Searching for the best lower bound from a fixed number of operators: two empty orbitals and four lone pairs of thioformaldehyde with its C–S bond stretched to 2.75 Å

Thioformaldehyde (CH₂S, SMILES C=S), with its C–S bond stretched from 1.61 to 2.75 Å. It lies in the yz plane. We keep 8 electrons in 6 localized RHF/cc-pVDZ orbitals, and freeze the other 16. Filled in the mean field: 1 = s(S), 2 = sp(C), 3 = px(S), 4 = py(S). Empty: 5 = px(C), 6 = pz(S).

Let a_p and b_p remove an up and a down electron from orbital p, and E_pq = a_p†a_q + b_p†b_q. Then H = Σ h_pq E_pq + ½ Σ (pq|rs) (E_pq E_rs − δ_qr E_ps) is defined by these rounded integrals, with h_pq = h_qp and (pq|rs) = (qp|rs) = (rs|pq). Any others are set to zero. That can drop small repulsion integrals. With that and the rounding, this H is only a model of the active space. Energies are in millihartree.
h11 = −3506, h22 = −2493, h33 = −2912, h44 = −2920, h55 = −2000, h66 = −2897, h12 = −67, h16 = −102, h26 = −229, h35 = 79
(11|11) = 526, (11|22) = 243, (11|33) = 470, (11|44) = 473, (11|55) = 187, (11|66) = 456, (22|22) = 583, (22|33) = 236, (22|44) = 234, (22|55) = 506, (22|66) = 307, (33|33) = 462, (33|44) = 413, (33|55) = 187, (33|66) = 401, (44|44) = 468, (44|55) = 183, (44|66) = 403, (55|55) = 605, (55|66) = 244, (66|66) = 446
(12|12) = 8, (13|13) = 103, (14|14) = 104, (16|16) = 94, (23|23) = 4, (24|24) = 3, (25|25) = 59, (26|26) = 61, (34|34) = 26, (35|35) = 6, (36|36) = 24, (46|46) = 24, (56|56) = 7
(11|16) = −5, (11|26) = 71, (11|35) = −29, (22|12) = 10, (22|16) = 50, (22|26) = −103, (22|35) = 23, (33|16) = 5, (33|26) = 57, (33|35) = −28, (44|16) = 4, (44|26) = 58, (44|35) = −23, (55|12) = 2, (55|16) = 35, (55|26) = −107, (55|35) = 32, (66|12) = 5, (66|16) = 10, (66|26) = 46, (66|35) = −16
(12|16) = 27, (12|26) = 3, (13|15) = −11, (13|25) = 6, (13|36) = 4, (14|46) = 4, (15|25) = −2, (16|26) = −4, (16|35) = 4, (23|25) = 8, (23|36) = 7, (23|56) = −3, (24|46) = 7, (25|56) = −19, (26|35) = −14, (34|45) = −3, (36|56) = −2

E₀ is the lowest energy of this finite-basis H for 8 electrons with total spin 0. ⟨H⟩ is linear in the moments γ_pq = ⟨E_pq⟩ and Γ(pq|rs) = ⟨E_pq E_rs⟩ − δ_qr γ_ps, the spin-free one- and two-electron reduced density matrices (RDMs). As H is real, we can take the state to be real, with γ_pq = γ_qp and Γ(pq|rs) = Γ(rs|pq) = Γ(qp|sr). Minimizing ⟨H⟩ over all values of the moments that meet a chosen set of necessary conditions is a semidefinite program, and gives a lower bound (the variational 2-RDM method, or bootstrap).

Our operators are the excitations E_pq, the triplet excitations M_pq = √6 b_p†a_q, the singlet pairs S_pq = b_q a_p + b_p a_q, the triplet pairs T_pq = √6 a_q a_p, the hole pairs S† and T†, and c_p = √2 a_p and c†. The square roots only clear fractions. Averaging a state over all directions of its spin leaves γ and Γ unchanged, so we always do so, for trial states too. Then γ and Γ determine the averages of our operators' products. Normal ordering gives
⟨E_pq†E_rs⟩ = δ_pr γ_qs + Γ(qp|rs)
⟨M_pq†M_rs⟩ = 3δ_pr γ_qs − Γ(qp|rs) − 2Γ(qs|rp)
⟨S_pq†S_rs⟩ = Γ(pr|qs) + Γ(ps|qr)
⟨T_pq†T_rs⟩ = Γ(pr|qs) − Γ(ps|qr)
For holes, add 2δ_pq w_rs + 2δ_rs w_pq − δ_ps w_rq − δ_rq w_ps to each Γ(pq|rs), where w = δ − γ.

The N-representability conditions that we impose are:
- Sum rules, two for the number of electrons and one for the total spin: Σ γ_pp = 8, Σ_r Γ(pq|rr) = 7γ_pq and Σ_r Γ(pr|rq) = −2γ_pq.
- Box bounds: 0 ≤ γ_pp ≤ 2, 0 ≤ Γ(pp|qq) ≤ 4, and any other γ is within ±1 and Γ within ±2.
- ⟨A†A⟩ ≥ 0 for each single operator A above.
- The square O†O has ⟨O†O⟩ ≥ 0 for every real combination O of the operators in a chosen basis, so that their moment matrix ⟨A†B⟩ is positive semidefinite. It has a block for each type of operator, and the constant 1 counts as type E. Complete blocks give the P (S, T), Q (S†, T†) and G (E, M) conditions.

This H is small enough to diagonalize, so we do that first. To make a trial state, we take the main kets of the exact lowest state, and optimize and round their amplitudes. This trial state, which we don't normalize, gives an upper bound. In its kets, pq creates the singlet pair a_p†b_q† + a_q†b_p†, and pp creates a_p†b_p†.
ψ = 50|11 22 33 44⟩ + 42|11 26 35 44⟩ + 40|11 22 35 44⟩ + 18|11 25 36 44⟩ + 10|11 26 33 44⟩ − 6|11 35 44 66⟩ − 5|11 22 44 66⟩ − 5|11 33 44 55⟩ − 5|11 33 44 66⟩ − 4|11 22 44 55⟩ + 3|11 44 55 66⟩ − 3|16 22 35 44⟩ − 3|22 33 44 66⟩ − 2|11 26 44 55⟩
Its energy is U ≈ −13903.847, and its correlation energy, counted from its first ket, is 61. The orbitals hold 2.00, 1.49, 1.24, 2.00, 0.76 and 0.51 electrons. By the gap we mean U minus the lower bound, and by a gain or loss a rise or fall of the lower bound. We also solve with complete blocks beforehand, and use that bound and E₀ to judge our progress and decide when to stop.

We start with the operators that come nearest to annihilating ψ, those whose ⟨A†A⟩ in ψ is under 0.3 times its average over all states with this number and spin:
Block E: E12, E13, E14, E15, E16, E25, E36, E41, E42, E43, E45, E46, E66
Block M: M11, M12, M13, M14, M15, M16, M23, M26, M35, M41, M42, M43, M44, M45, M46, M56
Block S: S36, S55, S66
Block S†: all but S23†, S26†, S35†, S36†, S55†, S56† and S66†
Block T: T26, T35, T56
Block T†: all but T23†, T25†, T26†, T35†, T36† and T56†
Block c†: c1†, c4†
The bound is then −17348.

We may add 15 operators, and want the smallest gap. We first choose them greedily. At each step we look for single operators or small groups that would rule out the current minimizer, and shortlist them, mainly by cheap estimates that use ψ. We try each candidate by solving again, and keep the one that raises the bound most per operator. Those that we show or work through are picked afterwards: the winner, and a sample that favours large gains and violations. Choices are made before rounding, and ties or very near ties are broken arbitrarily. Gains, losses and computed bounds follow from the rounded gaps, so a very small gain or loss shows as zero. Moments, matrix entries, weights and other diagnostics are each rounded from unrounded values, so they can disagree in the last digits, or show as zero when small. Numbers are computed in floating point unless they are called proved. Proved bounds are rounded outwards, and the windows between them come from the printed numbers, as do percentages. By the minimizer we mean the optimal moments, taken near their analytic centre if they aren't unique.

In tables, O combines the new operators, and perhaps some already in the basis, so that its square has a negative average at the minimizer.

Steps 1 and 2, showing only what we keep:
step | gap | add | O | ⟨O†O⟩ | in ψ | gain
1 | 3444 | S26† | S22† − S26† | −8.2 | 0.53 | 769
2 | 2675 | S66† | S44† + S66† | −8.0 | 2.0 | 454

The dual solution is a certificate: it writes ⟨H⟩ as the bound plus nonnegative terms, such as weighted squares. A term's slack is its value in ψ, so the slacks add up to the gap and show where the bound, or ψ, falls short. In a tight certificate, an operator's square can therefore have a large weight only if the operator nearly annihilates ψ. A certificate's split into squares isn't unique, so squares that we quote in different places can come from different splits.

Step 3. The gap is 2221. We try 30 candidates, and show 12.
Slack in each block or other part of the certificate, leaving out any that rounds to zero: box bounds 1721, single operators 413, E 5, M 13, S† 68, T† 1.
(a) The minimizer has Γ(33|35) = 2 (0.47 in ψ; coefficient −56 in ⟨H⟩, counting every term with this moment), Γ(33|33) = 1.77 (0.48 in ψ), γ33 = 1.88, γ35 = 0.05, γ55 = 1.00, Γ(33|55) = 2.00 and Γ(35|53) = −1.00. For O = M33 + M35,
⟨O†O⟩ = [3γ33 − 3Γ(33|33)] + [3γ55 − 2Γ(33|55) − Γ(35|53)] + 2[3γ35 − 3Γ(33|35)] = 0.33 + 0.00 − 11.70 = −11.37, against 2.1 in ψ.
Adding M33 would constrain Γ(16|33), Γ(33|35), Γ(13|32), Γ(23|36) and Γ(13|36), whose box-bound terms have slack 123 + 98 + 41 + 29 + 16 = 307. It gains 395.
(b) The minimizer has Γ(26|33) = −1.91 (0.55 in ψ; coefficient 114 in ⟨H⟩), Γ(23|36) = −2 (−0.49 in ψ; coefficient 14 in ⟨H⟩), Γ(22|33) = 1.87, Γ(23|32) = −0.77, Γ(33|66) = 1.92 and Γ(36|63) = −0.96. For O = S23 + S36,
⟨O†O⟩ = [Γ(22|33) + Γ(23|32)] + [Γ(33|66) + Γ(36|63)] + 2[Γ(23|36) + Γ(26|33)] = 1.10 + 0.96 − 7.82 = −5.76, against 1.5 in ψ.
Adding S23 would constrain Γ(23|36), whose box-bound term has slack 29. It gains 143.
(c) The minimizer has γ22 = 1.00, γ26 = 0.03 and γ66 = 1.08. For O = E32 + E36,
⟨O†O⟩ = [γ22 + Γ(23|32)] + [γ66 + Γ(36|63)] + 2[γ26 + Γ(23|36)] = 0.23 + 0.12 − 3.94 = −3.59, against 0.90 in ψ.
Adding E32 would constrain Γ(23|25) and Γ(23|36), whose box-bound terms have slack 33 + 29 = 62. It gains 81.
Gains from other candidates: E31 → 81; M22 → 123; M52 → 87; M55 → 199; M63 → 162; S22 → 115; S23† → 128; S35† → 322; S55† → 214.
We keep M33, which flips the spin in px(S). The new certificate has M33 in the square of M35 + 0.8 M33 − 0.66 M26 − 0.49 M12 + …, with weight 24, and its cross terms with M33 supply 118 of the coefficient 158 of γ35 in ⟨H⟩.

Step 4. The gap is 1826. We try 30 candidates, and show 12.
Terms with most slack, taking at most one from each block: 262(2 − Γ(26|55)) has 421; 78(2 − Γ(35|66)) has 148; 64(2 − Γ(16|33)) has 131.
(a) The minimizer has Γ(13|15) = 2 (0.00 in ψ; coefficient −22 in ⟨H⟩) and Γ(34|54) = 2 (0.00 in ψ; coefficient −6 in ⟨H⟩). For A = S35†, B = S11† and C = S44†,
⟨A†A⟩ = 2 − γ33 − γ55 + Γ(33|55) + Γ(35|53) = 1.14
⟨A†B⟩ = 2Γ(13|15) = 4, ⟨B†B⟩ = 4 − 4γ11 + 2Γ(11|11) = 0.00
⟨A†C⟩ = 2Γ(34|54) = 4, ⟨B†C⟩ = 2Γ(14|14) = 0.00, ⟨C†C⟩ = 4 − 4γ44 + 2Γ(44|44) = 0
So O = A − 0.8B − 0.8C has ⟨O†O⟩ = −12, against 1.3 in ψ.
Adding S35† would constrain Γ(13|15), Γ(23|25), Γ(13|25), Γ(34|54) and Γ(36|56), whose box-bound terms have slack 44 + 33 + 24 + 12 + 8 = 121. It gains 107.
(b) The minimizer has Γ(15|25) = 2 (0.00 in ψ; coefficient −4 in ⟨H⟩). For A = S12† and B = S55†,
⟨A†A⟩ = 2 − γ11 − γ22 + Γ(11|22) + Γ(12|21) = 0.00
⟨A†B⟩ = 2Γ(15|25) = 4, ⟨B†B⟩ = 4 − 4γ55 + 2Γ(55|55) = 0
So O = A − B has ⟨O†O⟩ = −8.0, against 1.0 in ψ.
Adding S55† would constrain Γ(25|25), Γ(25|65), Γ(35|35) and Γ(15|25), whose box-bound terms have slack 115 + 76 + 12 + 8 = 211. It gains 216.
Gains from other candidates: E33 → 124; E62 → 53; M36 → 68; M51 → 48; M52 → 54; S22 → 115; S23 → 25; S26 → 71; S56 → 59; T36† → 143.
We keep S55†, which puts a singlet pair into px(C). The new certificate has S55† in the square of S55† + 0.32 S22† − 0.21 S26† + 0.04 S66† + …, with weight 46, and its cross terms with S55† supply all of the coefficient 59 of Γ(25|25) in ⟨H⟩.

Step 5. The gap is 1610. We try 33 candidates, and show 14.
Slack by part: box bounds 1135, single operators 302, E 2, M 39, S† 132.
(a) The minimizer has Γ(16|33) = 2 (−0.04 in ψ; coefficient 10 in ⟨H⟩). For A = S13† and B = S36†,
⟨A†A⟩ = 2 − γ11 − γ33 + Γ(11|33) + Γ(13|31) = 0.00
⟨A†B⟩ = −γ16 + Γ(13|36) + Γ(16|33) = 1.24, ⟨B†B⟩ = 2 − γ33 − γ66 + Γ(33|66) + Γ(36|63) = 0
So O = A − B has ⟨O†O⟩ = −2.5, against 0.25 in ψ.
Adding S36† would constrain Γ(16|33), Γ(26|53) and Γ(16|53), whose box-bound terms have slack 131 + 49 + 16 = 196. It gains 161.
(b) The minimizer has Γ(26|33) = −2 (0.55 in ψ; coefficient 114 in ⟨H⟩) and Γ(35|55) = −2 (−0.05 in ψ; coefficient 64 in ⟨H⟩). For A = E62, B = E35, C = E33 and D = E55,
⟨A†A⟩ = γ22 + Γ(26|62) = 0
⟨A†B⟩ = Γ(26|35) = 2, ⟨B†B⟩ = γ55 + Γ(35|53) = 0.56
⟨A†C⟩ = Γ(26|33) = −2, ⟨B†C⟩ = γ35 + Γ(33|35) = 2.00, ⟨C†C⟩ = γ33 + Γ(33|33) = 1.39
⟨A†D⟩ = Γ(26|55) = 2, ⟨B†D⟩ = Γ(35|55) = −2, ⟨C†D⟩ = Γ(33|55) = 1.70, ⟨D†D⟩ = γ55 + Γ(55|55) = 1.07
So O = A − 0.9B + 0.8C − 0.8D has ⟨O†O⟩ = −16, against 1.4 in ψ.
Adding E33, E35, E55 and E62 would constrain Γ(26|55), Γ(35|66), Γ(16|33), Γ(26|33) and 3 more, whose box-bound terms have slack 421 + 148 + 131 + 102 + 60 = 862. They gain 752.
(c) The minimizer has Γ(35|55) = −2 (−0.05 in ψ; coefficient 64 in ⟨H⟩), γ33 = 1.12, γ35 = 0.90, γ55 = 1.02, Γ(33|55) = 1.70, Γ(35|53) = −0.46 and Γ(55|55) = 0.05. For O = S55† + 0.9 S35†,
⟨O†O⟩ = [4 − 4γ55 + 2Γ(55|55)] + 0.81[2 − γ33 − γ55 + Γ(33|55) + Γ(35|53)] + 1.8[2Γ(35|55) − 2γ35] = 0.02 + 0.89 − 10.44 = −9.53, against 0.4 in ψ.
Adding S35† would constrain Γ(13|15), Γ(23|25), Γ(13|25), Γ(34|54) and 2 more, whose box-bound terms have slack 44 + 33 + 24 + 12 + 12 = 125. It gains 117.
Gains from other candidates: E33 → 123; E33, E35 and E55 → 237; E35, E55 and E62 → 530; E53 and E62 → 120; E55 → 6; E62 → 53; M36 → 68; M63 → 150; S35 → 13; S56 → 59; T36† → 143.
We keep E33, E35, E55 and E62. The new certificate has E62 in the square of E55 − 0.91 E62 − 0.57 E33 + 0.37 E16 + …, with weight 106, and its cross terms with E62 supply 110 of the coefficient 114 of Γ(26|33) in ⟨H⟩.

Step 6. The gap is 858. We try 30 candidates, and show 10.
Slack by part: box bounds 349, single operators 246, E 182, M 21, S† 60.
Terms with most slack: the square of E55 − 0.94 E62 − 0.57 E33 + 0.38 E16 + … with weight 97 has 159; 41(2 + Γ(22|35)) has 111; the square of T25† with weight 80 has 81.
(a) The minimizer has Γ(22|35) = −2 (0.73 in ψ; coefficient 46 in ⟨H⟩) and Γ(23|52) = −2 (−0.42 in ψ; coefficient 16 in ⟨H⟩). For A = S25† and B = S23†,
⟨A†A⟩ = 2 − γ22 − γ55 + Γ(22|55) + Γ(25|52) = 0
⟨A†B⟩ = −γ35 + Γ(22|35) + Γ(23|52) = −4.46, ⟨B†B⟩ = 2 − γ22 − γ33 + Γ(22|33) + Γ(23|32) = 0.60
So O = A + 0.9B has ⟨O†O⟩ = −7.5, against 0.36 in ψ.
Adding S23† would constrain Γ(22|35) and Γ(23|52), whose box-bound terms have slack 111 + 32 = 143. It gains 89.
(b) The minimizer has Γ(22|35) = −2 (0.73 in ψ; coefficient 46 in ⟨H⟩). For A = E22, B = E35 and C = E33,
⟨A†A⟩ = γ22 + Γ(22|22) = 1.31
⟨A†B⟩ = Γ(22|35) = −2, ⟨B†B⟩ = γ55 + Γ(35|53) = 1.14
⟨A†C⟩ = Γ(22|33) = 2.11, ⟨B†C⟩ = γ35 + Γ(33|35) = 1.09, ⟨C†C⟩ = γ33 + Γ(33|33) = 2.25
So O = A + 0.9B − 0.7C has ⟨O†O⟩ = −4.6, against 1.9 in ψ.
Adding E22 would constrain Γ(22|35), whose box-bound term has slack 111. It gains 286.
(c) The minimizer has Γ(13|15) = 2 (0.00 in ψ; coefficient −22 in ⟨H⟩) and Γ(34|54) = 2 (0.00 in ψ; coefficient −6 in ⟨H⟩). For A = S35†, B = S11† and C = S44†,
⟨A†A⟩ = 2 − γ33 − γ55 + Γ(33|55) + Γ(35|53) = 1.09
⟨A†B⟩ = 2Γ(13|15) = 4, ⟨B†B⟩ = 4 − 4γ11 + 2Γ(11|11) = 0.01
⟨A†C⟩ = 2Γ(34|54) = 4, ⟨B†C⟩ = 2Γ(14|14) = 0.00, ⟨C†C⟩ = 4 − 4γ44 + 2Γ(44|44) = 0.00
So O = A − 0.8B − 0.8C has ⟨O†O⟩ = −12, against 1.3 in ψ.
Adding S35† would constrain Γ(13|15), Γ(23|25), Γ(13|25), Γ(34|54) and Γ(36|56), whose box-bound terms have slack 44 + 33 + 24 + 12 + 8 = 121. It gains 105.
Gains from other candidates: E53 → 45; M22 → 67; M51 → 45; M63 → 16; M65 → 33; S23 and S25 → 128; S36† → 63.
We keep E22, which counts the electrons in sp(C). To see why E33 and E22 go together, note that E33|11 22 33 44⟩ = E22|11 22 33 44⟩. So this ket of ψ is annihilated by E33 − E22. Its square averages to 0.34 in ψ, against 1.7 for E33 alone. The new certificate has E22 in the square of E55 − 0.78 E33 − 0.71 E62 + 0.68 E22 + …, with weight 101, and its cross terms with E22 supply −98 of the coefficient −206 of Γ(22|26) in ⟨H⟩.

Step 7. The gap is 572. We try 29 candidates, and show 10.
Terms with most slack: the square of E55 − 0.81 E62 − 0.75 E33 + 0.57 E22 + … with weight 107 has 151; the square of T25† with weight 59 has 60.
(a) The minimizer has Γ(13|15) = 2 (0.00 in ψ; coefficient −22 in ⟨H⟩), γ11 = 1.99, γ33 = 1.35, Γ(13|31) = −1.34 and Γ(15|51) = −1.19. For O = E13 − 0.8 E51,
⟨O†O⟩ = [γ33 + Γ(13|31)] + 0.64[γ11 + Γ(15|51)] − 1.6Γ(13|15) = 0.01 + 0.51 − 3.20 = −2.68, against 0.79 in ψ.
Adding E51 gains 42.
(b) The minimizer has Γ(36|65) = 2 (0.01 in ψ; coefficient −4 in ⟨H⟩), γ55 = 1.19, γ66 = 0.79, Γ(33|55) = 1.49, Γ(35|53) = −0.14, Γ(35|66) = 0.39 and Γ(66|66) = 0.61. For O = M35 + M66,
⟨O†O⟩ = [3γ55 − 2Γ(33|55) − Γ(35|53)] + [3γ66 − 3Γ(66|66)] − 2[Γ(35|66) + 2Γ(36|65)] = 0.73 + 0.54 − 8.78 = −7.51, against 1.4 in ψ.
Adding M66 gains 40.
(c) The minimizer has Γ(26|53) = 2 (0.04 in ψ; coefficient −28 in ⟨H⟩) and Γ(22|35) = −0.80 (0.73 in ψ; coefficient 46 in ⟨H⟩). For A = E26, B = E35 and C = E22,
⟨A†A⟩ = γ66 + Γ(26|62) = 1.14
⟨A†B⟩ = Γ(26|53) = 2, ⟨B†B⟩ = γ55 + Γ(35|53) = 1.05
⟨A†C⟩ = γ26 + Γ(22|26) = 2.05, ⟨B†C⟩ = Γ(22|35) = −0.80, ⟨C†C⟩ = γ22 + Γ(22|22) = 2.20
So O = A − 0.8B − 0.7C has ⟨O†O⟩ = −4.1, against 2.2 in ψ.
Adding E26 gains 192.
Gains from other candidates: E31 → 59; E44 → 77; M25 and M32 → 85; M31 → 43; M51 → 46; S56 → 33; S35† → 100.
We keep E26, which moves an electron from pz(S) to sp(C). The new certificate has E26 in the square of E55 − 0.77 E26 + 0.59 E22 − 0.58 E62 + …, with weight 73, and its cross terms with E26 supply −112 of the coefficient −214 of Γ(26|55) in ⟨H⟩.

Steps 8 to 12, showing only what we keep:
step | gap | add | O | ⟨O†O⟩ | in ψ | gain
8 | 380 | E44 | E44 − E55 | −1.1 | 1.7 | 127
9 | 252.5 | S35† | S35† − 0.8 S11† − 0.8 S44† | −11 | 1.3 | 96.1
10 | 156.4 | E53 | E16 + 0.6 E53 | −1.7 | 0.60 | 45.9
11 | 110.5 | S23† | S25† + 0.9 S23† | −3.2 | 0.36 | 34.4
12 | 76.1 | E32 | E15 − 0.9 E32 | −3.0 | 0.75 | 29.3

With 15 operators added, the bound is −13950.6 and the gap is 46.8.

Later choices can make earlier ones redundant, so we next try swaps. We take out each of the added operators in turn, try up to 20 likely others in its place, and list the best of them. For up to seven rounds we make the best swap, unless it gains very little. After the first round, a table may show only the best swap and a random sample of the others.

Swap 1. The gap is 46.8.
Slack by part: single operators 5.1, E 23.2, M 4.7, S 0.3, S† 13.3, T† 0.2.
The off-diagonal moments that lower the minimizer's energy most, relative to ψ, are Γ(25|56) = 0.39 (0.02 in ψ; coefficient −38 in ⟨H⟩), Γ(25|25) = −0.24 (−0.05 in ψ; coefficient 59 in ⟨H⟩), Γ(25|65) = 0.25 (−0.01 in ψ; coefficient −38 in ⟨H⟩) and Γ(26|35) = 0.87 (0.56 in ψ; coefficient −28 in ⟨H⟩).
take out | gap without it | put in | gap then
E22 | 454 | 1 | 86.4
E26 | 245.2 | S36† | 180.9
E32 | 76.1 | E52 | 52.8
E33 | 340 | 1 | 48.3
E35 | 118.9 | S36† | 76.5
E44 | 168.9 | 1 | 47.2
E53 | 84.6 | S36† | 59.5
E55 | 712 | 1 | 159.1
E62 | 83.8 | E65 | 65.2
M33 | 67.8 | S36† | 33.5
S23† | 80.5 | M22 | 48.7
S26† | 295.2 | E21 | 190.1
S35† | 143.4 | E31 | 77.5
S55† | 236.4 | E52 | 124.1
S66† | 347 | E61 | 172.4
Without M33, the minimizer has Γ(13|36) = −2 (0.02 in ψ; coefficient 8 in ⟨H⟩). For A = S13† and B = S36†,
⟨A†A⟩ = 2 − γ11 − γ33 + Γ(11|33) + Γ(13|31) = 0.00
⟨A†B⟩ = −γ16 + Γ(13|36) + Γ(16|33) = −2.00, ⟨B†B⟩ = 2 − γ33 − γ66 + Γ(33|66) + Γ(36|63) = 0.65
So O = A + 0.9B has ⟨O†O⟩ = −3.1, against 0.27 in ψ.
We swap M33 for S36†.

Swap 2. The gap is 33.5.
Slack by part: single operators 3.2, E 13.6, M 2.4, S 0.2, S† 13.9, T† 0.2.
Off the diagonal, the energy is lowered most by Γ(11|26) = 0.73 (0.94 in ψ; coefficient 142 in ⟨H⟩), Γ(26|44) = 0.74 (0.94 in ψ; coefficient 116 in ⟨H⟩), Γ(25|65) = 0.30 (−0.01 in ψ; coefficient −38 in ⟨H⟩) and Γ(25|56) = 0.30 (0.02 in ψ; coefficient −38 in ⟨H⟩).
take out | gap without it | put in | gap then
E22 | 400 | 1 | 71.0
E32 | 56.3 | T35† | 33.1
E35 | 78.4 | M25 | 64.0
E55 | 649 | 1 | 145.7
S26† | 282.5 | E21 | 177.2
Without E32, the minimizer has Γ(13|25) = −2 (0.00 in ψ; coefficient 12 in ⟨H⟩) and Γ(15|23) = 1.94 (0.00 in ψ; coefficient 0 in ⟨H⟩). For A = T12† and B = T35†,
⟨A†A⟩ = 6 − 3γ11 − 3γ22 + Γ(11|22) − Γ(12|21) = 0.01
⟨A†B⟩ = Γ(13|25) − Γ(15|23) = −3.94, ⟨B†B⟩ = 6 − 3γ33 − 3γ55 + Γ(33|55) − Γ(35|53) = 0.30
So O = A + B has ⟨O†O⟩ = −7.6, against 0.18 in ψ.
We swap E32 for T35†.

Swap 3. The gap is 33.1.
take out | gap without it | put in | gap then
E22 | 412 | 1 | 65.6
E26 | 216.7 | T25 | 166.0
E33 | 234.7 | 1 | 33.1
E35 | 78.6 | M25 | 65.1
E44 | 170.3 | 1 | 33.1
E53 | 59.6 | E61 | 44.2
E55 | 668 | 1 | 138.5
E62 | 70.9 | S56† | 54.5
S23† | 156.8 | M33 | 82.6
S26† | 282.4 | E21 | 177.1
S35† | 159.3 | E31 | 95.0
S36† | 137.5 | E65 | 51.7
S55† | 224.4 | E52 | 122.8
S66† | 334 | E61 | 158.6
T35† | 56.3 | E52 | 33.4
These swaps would gain very little, if anything, so we stop.

A greedy search favours the blocks that it has already opened. So for each block that lacks more than 6 operators at the start, we also try filling it first, and using the others only once it stops gaining. In both stages we undo any last steps that gain little per operator. These are the operators picked, with the gap after each:
Block E first: E61 → 3161; E22, E35, E53 and E62 → 2312; E55 → 1809; the constant → 1202; E26 → 667; E52 → 534; E56 → 349; E23 → 270.0; E63 → 198.0; E64 → 134.3; E31 → 92.0; E34 → 82.3.
Block M first: M22 → 2984; M61 → 2643; M55 → 2397; M62 → 2097; M65 → 1902; M25 → 1561; M52 → 1418; M63 → 1304; M33 → 1143; M36 → 1031; M32 → 924; M64 → 864; M31 → 819; M53 → 804; M24 → 790.
Block S first: S22, S26 and S35 → 2546; S11 → 2309; S33 → 2116; S25 and S56 → 1846; S44 → 1757; S12 → 1668; S23 → 1634; S15 → 1601; T25 → 1389; S26† → 1132; S66† → 962; T36† → 808.
Block S† first: S26† → 2675; S66† → 2221; S35† → 1899; S55† → 1667; S23†, S36† and S56† → 1272; T25 → 841; E63 → 673; T23 → 556; M32 → 501; T26† → 452; E33, E55 and E62 → 407.
Block T first: we find no operator or small group in it that is worth adding.
We also try a beam search, with a tighter shortlist. It extends each basis by only its most promising candidates, and keeps the best four such bases of each size, counting those with equal gaps as one. It picks these, with the gap after each: S26† → 2675; S66† → 2221; M33 → 1826; S55† → 1610; E35, E55 and E62 → 1080; E22 → 889; the constant → 520; E26 → 256.2; S35† → 157.6; E53 → 111.3; E32, E52 and E56 → 27.31.

We can also work downwards, by completing blocks and then repeatedly dropping the new operators that the certificate needs least, until few enough are left:
blocks completed | new operators | gap with them all | left after pruning | gap
all | 97 | 9.10 | 1, E22, E26, E32, E35, E52, E53, E55, E56, E62, S35, S23†, S26†, S36†, S66† | 82.7
We also try completing block E, block M or block S, but even that doesn't beat the greedy choice, so we don't prune them.

The best choice that we kept is the constant, E22, E26, E32, E35, E52, E53, E55, E56, E62, M33, S26†, S35†, S55† and S66†, with a gap of 27.31 against the greedy 46.8. It has 12 operators in common with the greedy choice.

Completing every block, which gives all of P, Q and G, would leave a gap of 9.10. Adding the T1 and T2 conditions as well, ⟨O†O + OO†⟩ ≥ 0 for every cubic O, would leave 2.220.

The sum-of-squares certificate for the conditions that we chose, rounded to rational numbers and verified in exact arithmetic, proves E₀ ≥ −13931.16. These are some of its main squares:
weight | operator | slack
239 | E22 + 0.94 E55 − 0.55 E26 − 1.98 + … | 4.2
102 | S11† + 0.25 S33† + 0.25 S44† + 0.23 S66† + … | 1.5
45 | E25 + 0.5 E52 − 0.43 E56 − 0.37 E15 + … | 2.3
19 | E55 + 0.57 E35 − 0.19 E62 − 0.63 + … | 3.3
14 | S22† + 0.38 S66† + 0.25 S26† + 0.21 S55† + … | 0.8
8.8 | E56 − 0.77 E15 − 0.75 E52 − 0.58 E32 + … | 2.2
Since S11† puts an electron into the nearly full s(S), it nearly annihilates ψ, and its square averages to only 0.0031 there.
Note that E55|11 26 35 44⟩ = |11 26 35 44⟩. So this ket of ψ is annihilated by E55 − 1. Its square averages to 0.25 in ψ, against 0.77 for E55 alone.
Since E15 puts an electron into the nearly full s(S), it nearly annihilates ψ, and its square averages to only 0.0016 there.

With the trial state, we have proved −13931.16 ≤ E₀ ≤ −13903.84, a window of 27.32, or 45% of ψ's correlation energy. Our earlier diagonalization gave E₀ ≈ −13904.93, so the lower bound is off by 26.23 and the upper by 1.09.